Certified correlations of a spin-(½, 2, ½, ½, ½) Heisenberg branched chain with five sites and one pendant spin per cell

Each cell n ∈ ℤ has spins aₙ, bₙ, cₙ, dₙ and fₙ of lengths ½, 2, ½, ½ and ½ (ħ = 1), and

H = Σₙ [aₙ·bₙ + aₙ·cₙ + cₙ·aₙ₊₁ + bₙ·dₙ + dₙ·fₙ].

Bound the mean of O = bₙ·dₙ, averaged over n, in every ground state, and then other correlations.

Bounds, including those on probabilities, are rounded outwards (lower ones down, upper ones up). Widths and probabilities come from the printed bounds.

The spectrum of O runs from −1.5 to 1. A matrix-product state of bond dimension χ = 32 has energy at most U = −3.703 per cell. A ground state of H is a trial state for H + tΣₙO, so if that operator's energy is at least L(t), then t⟨O⟩ ≥ L(t) − U.

For t = 0.5, that operator is the sum of the translates of

K = a₂·b₂ + a₂·c₂ + c₁·a₂ + 1.5 b₂·d₂ + d₂·f₂.

The cluster also holds d₁ and f₁, which this operator leaves free but the sectors count. The lowest sectors of K begin at −4.433 for total spin 3/2, −4.433 for 5/2 and −4.433 for 7/2. So ⟨O⟩ ≥ (−4.433 + 3.703)/0.5 ≥ −1.460.

For t = −0.25, take

K = a₂·b₂ + a₂·c₂ + c₁·a₂ + 0.75 b₂·d₂ + d₂·f₂.

The cluster also holds d₁ and f₁, which this operator leaves free but the sectors count. The lowest sectors of K begin at −3.3841 for total spin 3/2, −3.3841 for 5/2 and −3.3841 for 7/2. So ⟨O⟩ ≤ (−3.385 + 3.703)/(−0.25) ≤ −1.272.

Averaged over translations, any state's density matrix on the consecutive sites b₁, c₁, d₁, f₁, a₂, b₂, c₂, d₂, f₂ (written b₁…f₂) has equal marginals on its first and last four spins. Minimizing the energy over all such matrices, at round values of t picked with hindsight from the optimization below, gives:

t | L(t) | ⟨O⟩
−0.5 | −3.068 | ≤ −1.270
−0.2 | −3.4411 | ≤ −1.309
−0.1 | −3.5756 | ≤ −1.274
0.2 | −3.9937 | ≥ −1.454
0.5 | −4.425 | ≥ −1.444
1 | −5.155 | ≥ −1.452

With t optimized for each side, and shown rounded, the interval closes as follows. Each row rests on separate certificates, which are not printed. At infinite t, H drops out, which leaves a bound on O alone, such as an end of its spectrum. Widths are fractions of the operator's spectral range.

best cluster tried of each length, by L(0) | L(0) | best t (lower, upper) | ⟨O⟩ | width | time
a₁…a₂ | −4.073 | ∞, −0.758 | −1.5 to −0.693 | 32% | 0.3 s
b₁…c₂ | −3.731 | 1.0, −0.357 | −1.474 to −1.264 | 8.4% | 0.4 s
c₁…f₂ | −3.722 | 0.67, −0.3028 | −1.458 to −1.280 | 7.1% | 0.3 s
b₁…f₂ | −3.7130 | 0.42, −0.239 | −1.442 to −1.311 | 5.2% | 1 s

Without any U, b₁…f₂ allows −1.5 to 1; with U = −2.74999 (χ = 1), −1.5 to −0.008; with U = −3.566 (χ = 2), −1.5 to −1.008; with U = −3.7009 (χ = 4), −1.447 to −1.302.

The same method bounds other means. The last two columns, from the density matrix that gives L(0) and from the trial state, are uncertified.

operator | spectral range | proved on b₁…f₂ | width | at L(0) | trial state
aₙ·bₙ | 2.5 | −1.396 to −1.249 | 5.9% | −1.331 | −1.347
aₙ·cₙ | 1 | −0.388 to −0.265 | 12% | −0.326 | −0.308
bₙ·dₙ | 2.5 | −1.442 to −1.311 | 5.2% | −1.386 | −1.385
dₙ·fₙ | 1 | −0.416 to −0.290 | 13% | −0.354 | −0.354
bₙ·cₙ | 2.5 | 0.851 to 0.956 | 4.2% | 0.914 | 0.911
cₙ·dₙ | 1 | −0.232 to −0.127 | 11% | −0.180 | −0.178
fₙ·aₙ₊₁ | 1 | −0.213 to −0.104 | 11% | −0.160 | −0.165
cₙ·fₙ | 1 | 0.185 to 0.236 | 5.1% | 0.219 | 0.221
dₙ·aₙ₊₁ | 1 | 0.082 to 0.160 | 7.8% | 0.128 | 0.121

These averages over n have consequences. The spins aₙ and bₙ are entangled for at least some n, as −1.249 < −1, the limit for separable states. The spins aₙ and cₙ are entangled for at least some n, as −0.265 < −0.25, and form a singlet with mean probability 51.5 to 63.8%. The spins bₙ and dₙ are entangled for at least some n, as −1.311 < −1. The spins dₙ and fₙ are entangled for at least some n, as −0.29 < −0.25, and form a singlet with mean probability 54.0 to 66.6%.